Closed-form bounds for a C₂₃H₁₇ radical with four hexagons in the Hubbard model

The molecule is C₂₃H₁₇, with the SMILES [CH](c1ccccc1-c1ccccc1)c1cccc2ccccc12. Its 23 carbons, numbered in that order, have one π orbital each, and the 26 bonds are 1–2–…–13, 14–15–…–23, 1–14, 2–7, 8–13, 14–23 and 18–23. The Hamiltonian is H = −t Σ hᵢⱼ + U Σ nᵢ↑nᵢ↓, where hᵢⱼ = Σσ (c†ᵢσ cⱼσ + h.c.) hops along a bond. Here t = 1 and U = 1, so energies are in units of t.

We bracket E₀, the lowest energy of this finite lattice model with 23 π electrons, from the bond graph and its spectrum. Working figures are rounded, while bounds come from interval arithmetic.

Bounds are rounded outwards (lower ones down, upper ones up), and working figures to the nearest. Gaps and percentages come from the printed bounds.

The graph is bipartite, with the 12 atoms 1, 3, 5, 7, 9, 11, 13, 15, 17, 19, 21 and 23 on one sublattice and 11 on the other, so by Lieb's theorem the ground state has spin 1/2. Its adjacency matrix A has one zero eigenvalue, and the others are ±x, where y = x² solves y¹¹ − 26y¹⁰ + 290y⁹ − … − 455 = 0. So x = 2.4144, 2.2893, 1.9502, 1.6907, 1.4616, 1.3171, 1.1513, 1 (twice), 0.7921 and 0.6667. Dropping the repulsion gives E₀ ≥ −2Σx ≥ −31.467.

At half filling the repulsion equals 0.5Σ(nᵢ − 1)². Give each atom all of its repulsion and half of each hop. Its d neighbours act as one orbital with hopping √d/2, so that star's lowest energy is 0.25 − √(0.0625 + d). With 17 of degree 2 and six of degree 3, E₀ ≥ −17×1.1862 − 6×1.5000 = −29.1654.

Langer and Mattis's bound splits H − 5.75 by spin, into two copies of Tσ + 0.25Σsᵢ(nᵢσ − ½), where Tσ is one spin's hopping and sᵢ = 2nᵢ,−σ − 1 = ±1 is conserved. With s the diagonal matrix of those signs, each is at least −½tr√(A² + 0.0625 − 0.25(As + sA)). Changing sign on one sublattice reverses only the last term, so by concavity it can be dropped:
E₀ ≥ 5.75 − tr√(A² + 0.0625) ≈ 5.75 − 2(2.4273 + 2.3029 + 1.9662 + 1.7091 + 1.4828 + 1.3406 + 1.1781 + 2×1.0308 + 0.8306 + 0.7120) − 0.25 = −26.5224, and the certified bound is E₀ ≥ −26.523.

Counting closed walks avoids the eigenvalues. From tr A² = 52, Jensen's inequality gives E₀ ≥ 5.75 − 23√(52/23 + 0.0625) ≥ −29.308. The graph has 26 bonds, 35 two-bond paths, 48 three-bond paths, six three-armed stars and four 6-cycles, so tr A⁴ = 2×26 + 4×35 = 192 and tr A⁶ = 2×26 + 12×35 + 6×48 + 12×6 + 12×4 = 880. The Gauss rule with these moments of y = x² has nodes at the roots of 107y² − 641y + 556, 1.0522 and 4.9384, with weights 15.8467 and 7.1533. It can only overestimate √(y + 0.0625), whose fourth derivative is negative, so E₀ ≥ −26.978, which recovers 84% of the 2.785 that Jensen lost.

For upper bounds, let the two spins fill the negative levels of −A with opposite staggered potentials ±Δ. At Δ = 0.05, with ω = √(x² + Δ²), each eigenvalue ±x contributes −x²/ω to the hopping energy and Δ/ω to the total staggered moment.

x | eigenvalues | ω | x²/ω | Δ/ω
2.4144 | 2 | 2.415 | 2.414 | 0.021
2.2893 | 2 | 2.290 | 2.289 | 0.022
1.9502 | 2 | 1.951 | 1.949 | 0.026
1.6907 | 2 | 1.691 | 1.690 | 0.030
1.4616 | 2 | 1.462 | 1.461 | 0.034
1.3171 | 2 | 1.318 | 1.316 | 0.038
1.1513 | 2 | 1.152 | 1.151 | 0.043
1.0000 | 4 | 1.001 | 0.999 | 0.050
0.7921 | 2 | 0.794 | 0.790 | 0.063
0.6667 | 2 | 0.669 | 0.664 | 0.075
0.0000 | 1 | 0.050 | 0.000 | 1.000

The hopping energy is −31.444, and the moment per atom is m = 0.0828. Each atom's double occupancy is (1 − mᵢ²)/4, and uneven moments only lower the total, so this spin-density wave's repulsion is at most 5.75(1 − m²) ≈ 5.711, and E₀ ≤ −25.733. A self-consistent unrestricted determinant reaches −25.767, with |n↑ − n↓| = 0.39 (1), 0.18 (15), 0.17 (17), 0.11 (3), 0.10 (5, 7), 0.05 (14, 19, 23), 0.04 (2, 16, 21), 0.03 (4, 6, 9, 13), 0.02 (11, 18, 20, 22) and 0.01 (8, 10, 12) on the atoms in brackets.

A product of singlets puts the six-electron ground state on the hexagons {2, 3, 4, 5, 6, 7}, {8, 9, 10, 11, 12, 13} and {14, 15, 16, 17, 18, 23} (at most −6.6011 each) and the two-electron one on 19–20 and 21–22 (0.5 − √4.25 = −1.5616 each), and leaves one electron on atom 1. The other six bonds average to zero, so E₀ ≤ −22.926.

With the unrestricted determinant, −26.523 ≤ E₀ ≤ −25.767, a gap of 2.9% of that state's binding energy from separate atoms. Redoing the closed-form constructions at other U gives:

U | E₀ ≥ | ≤ spin-density wave | ≤ product of singlets | gap to the best of these
0.5 | −28.858 | −28.597 | −25.356 | 0.91%
2 | −22.601 | −20.064 | −18.700 | 13%
4 | −17.046 | −12.012 | −12.662 | 35%
8 | −10.997 | −6.360 | −7.088 | 55%
16 | −6.171 | −3.231 | −3.673 | 68%